Electrons at fillings 1/5, 2/5 and 5/7 of the n = 2 Landau level, with softened Coulomb repulsion

Spin-polarized electrons on the infinite plane are confined to the n = 2 Landau level, with ν particles per flux quantum. Lengths are in magnetic lengths ℓ, and energies in e²/ℓ. The Coulomb law is softened over a length 1.5. The pair potential is v(r) = 1/√(r² + 2.25), with transform v̂(k) = 2π exp(−1.5k)/k. The level's form factor is F = 1 − x + (1/8)x², with x = k². We bound ε, the least interaction energy per particle less the uniform mean field, in this projected model.

Bounds are rounded outwards: lower ones and their terms down, and upper ones (the trial states' energies) up. Gaps and percentages come from the printed numbers.

The guiding centres Rⱼ have a structure factor s = ⟨|Σⱼ exp(ik·Rⱼ)|²⟩/N ≥ 0, averaged over angles and without the mean density's peak. Write x = k² and [f] = ∫s f exp(−x/2) dx. A particle has on average aₘ = 2ν − 2(−1)ᵐ + [Lₘ] ≥ 0 partners of relative angular momentum m, with Laguerre's Lₘ(x). The statistics make aₘ = 0 for even m. Pairs of holes can't be negative in number either, so aₘ ≥ 8 − 4/ν for odd m. With U = (1 − x + (1/8)x²)² v̂/(4π), ε = ε₀ + [U]/2, where ε₀ = −½∫U exp(−x/2) dx = −0.174203, rounded down. Since s ≥ 0, any W ≤ U has [W] ≤ [U]. A certificate is a W whose moment the constraints bound from below. Interval arithmetic proves each inequality for all x > 0.

Those are the pair constraints. For three-fermion operators O, ⟨O†O + OO†⟩ ≥ 0 gives matrix conditions on the same unknowns. T2 is for a pair with odd m and a hole with angular momentum j about it, up to some m + j. Its diagonal is aₘ/4 + [ψ] ≥ 1, where ψ = 2(i!/(i + l)!) xˡ Lᵢ⁽ˡ⁾(x)² exp(−x/2), i = min(m, j) and l = |m − j|. T1 is for three particles, up to some total angular momentum, and starts with 3a₁ + a₃ ≥ 16 − 16/(3ν).

ν = 1/5.
W = 0.00504L₀ + 0.00153L₂ + 0.00273L₃ + 0.00288L₄ + 0.00203L₅ + 0.00096L₆ + 0.00032L₇ = 0.01549 − 0.04092x + 0.06842x²/2 − 0.06495x³/6 + 0.03863x⁴/24 − 0.01451x⁵/120 + 0.0032x⁶/720 − 0.00032x⁷/5040 ≤ U

x | 0.5 | 1.2 | 2 | 4.6 | 7 | 10.4 | 15
U | 0.06909 | 0.00004 | 0.01060 | 0.00852 | 0.00006 | 0.02086 | 0.07725
W | 0.00233 | −0.00001 | 0.00605 | 0.00846 | −0.00468 | 0.02004 | 0.00541

So [W] = 0.01066 − 0.03098ν + 0.00273a₃ + 0.00203a₅ + 0.00032a₇, and ε ≥ −0.17421 + 0.00223 = −0.17198.

ν = 2/5. Use T2 for m = 1 and j = 1, with ψ = 2(1 − x)² exp(−x/2). The optimum with pair constraints alone violates it, with a₁/4 + [ψ] = 0.764.
W = 0.00043L₀ + 0.00136L₁ − 0.00018L₂ + 0.00066L₄ + 0.00055L₅ + 0.00023L₆ + 0.00005L₇ + 0.00544ψ = 0.0031 − 0.00812x + 0.01378x²/2 − 0.01449x³/6 + 0.00861x⁴/24 − 0.00298x⁵/120 + 0.00058x⁶/720 − 0.00005x⁷/5040 + 0.00544ψ ≤ U

x | 0.5 | 1.2 | 2 | 4 | 5.5 | 7 | 12.9
U | 0.06909 | 0.00004 | 0.01060 | 0.01245 | 0.00327 | 0.00006 | 0.05045
W | 0.00260 | 0.00003 | 0.00410 | 0.00910 | 0.00324 | −0.00206 | 0.04895

So [W] = 0.0038 − 0.0062ν + 0.00055a₅ + 0.00005a₇ + 0.00544(a₁/4 + [ψ] − 1), and ε ≥ −0.17421 + 0.00066 = −0.17355.

ν = 5/7. Use T2 for m = 3 and j = 2, with ψ = (2/3)x(3 − 3x + (1/2)x²)² exp(−x/2). The optimum with pair constraints alone violates it, with a₃/4 + [ψ] = 0.919.
W = 0.00338L₀ + 0.00027L₂ + 0.0025875L₃ + 0.00203L₄ + 0.00081L₅ + 0.00018L₆ + 0.00002L₇ + 0.00311ψ = 0.0092775 − 0.0216925x + 0.0314325x²/2 − 0.0231075x³/6 + 0.00948x⁴/24 − 0.00231x⁵/120 + 0.00032x⁶/720 − 0.00002x⁷/5040 + 0.00311ψ ≤ U

x | 0.5 | 1.2 | 2 | 4.7 | 9.3 | 15
U | 0.06909 | 0.00004 | 0.01060 | 0.00787 | 0.01066 | 0.07725
W | 0.00403 | 0.00002 | 0.00520 | 0.00784 | 0.01038 | 0.07096

So [W] ≥ 0.001077 + 0.00181(a₃ − 12/5) + 0.00081(a₅ − 12/5) + 0.00002(a₇ − 12/5) + 0.00311(a₃/4 + [ψ] − 1), and ε ≥ −0.174203 + 0.000538 = −0.173665.

Upper bounds come from Hartree–Fock states. Uniform occupation gives νε₀, and each density wave adds its direct energy less its exchange.

State | ν = 1/5 | ν = 2/5 | ν = 5/7
uniform occupation | −0.0348 | −0.0696 | −0.12443
stripes | −0.1486 (period 6.6) | −0.1607 (period 6.2) | −0.16674 (period 6.3)
triangular Wigner crystal | −0.1618 | −0.1608 | −0.16861 (of holes)
triangular crystal of 2-particle bubbles | −0.1564 | −0.1637 | −0.17005 (of holes)
triangular crystal of 3-particle bubbles | −0.1320 | −0.1643 | −0.16686 (of holes)
triangular crystal of 4-particle bubbles | – | −0.1595 | −0.16014 (of holes)

Optimized lower bounds follow, first from the pair constraints up to a given m, and last with one group of them left out.

Constraints | ν = 1/5 | ν = 2/5 | ν = 5/7 | Time
s ≥ 0 alone | −0.1743 | −0.1743 | −0.17421 | –
m ≤ 1 | −0.1743 | −0.1743 | −0.17421 | 0.1 s
m ≤ 3 | −0.1743 | −0.1743 | −0.17421 | 0.1 s
m ≤ 5 | −0.1731 | −0.1740 | −0.17397 | 0.1 s
m ≤ 7 | −0.1720 | −0.1740 | −0.17377 | 0.1 s
m ≤ 11 | −0.1718 | −0.1740 | −0.17376 | 0.1 s
m ≤ 15 | −0.1717 | −0.1740 | −0.17376 | 0.2 s
m ≤ 19 | −0.1717 | −0.1740 | −0.17376 | 0.3 s
pairs and T1 to 15 | −0.1717 | −0.1735 | −0.17376 | 0.4 s
pairs and T2 to 4 | −0.1717 | −0.1735 | −0.17376 | 0.3 s
pairs and T2 to 10 | −0.1716 | −0.1728 | −0.17350 | 1.1 s
pairs and T1 to 15 and T2 to 16 | −0.1713 | −0.1725 | −0.17336 | 1.7 s
m ≤ 19 without the statistics' zeros | −0.1718 | −0.1740 | −0.17376 | –
m ≤ 19 without aₘ ≥ 0 | −0.1740 | −0.1741 | −0.17376 | –
m ≤ 19 without hole pairs | – | – | −0.17412 | –

With gaps relative to the best trial state's gain over uniform occupation:
At ν = 1/5, −0.1713 ≤ ε ≤ −0.1618 (7.5%); T1 and T2 close 4.0% of the gap that pairs leave.
At ν = 2/5, −0.1725 ≤ ε ≤ −0.1643 (8.7%); T1 and T2 close 15% of the gap that pairs leave.
At ν = 5/7, −0.17336 ≤ ε ≤ −0.17005 (7.3%); T1 and T2 close 11% of the gap that pairs leave.

The first amplitudes at the relaxations' optima are uncertified, and 0 means under 0.0005.

m | 1 | 3 | 5 | 7
pseudopotential Vₘ | 0.290 | 0.249 | 0.215 | 0.187
ν = 1/5: aₘ with pair constraints | 0.23 | 0 | 0 | 0
with T1 and T2 | 0.23 | 0 | 0 | 0.38
in the best trial state | 0.01 | 0.17 | 0.71 | 1.38
ν = 2/5: aₘ with pair constraints | 1.78 | 0 | 0 | 3.86
with T1 and T2 | 1.45 | 0.48 | 1.02 | 1.78
in the best trial state | 1.54 | 0.87 | 1.00 | 1.50
ν = 5/7: aₘ with pair constraints | 2.78 | 2.40 | 2.40 | 2.40
with T1 and T2 | 2.76 | 2.40 | 2.48 | 2.99
in the best trial state | 2.80 | 2.46 | 2.64 | 2.87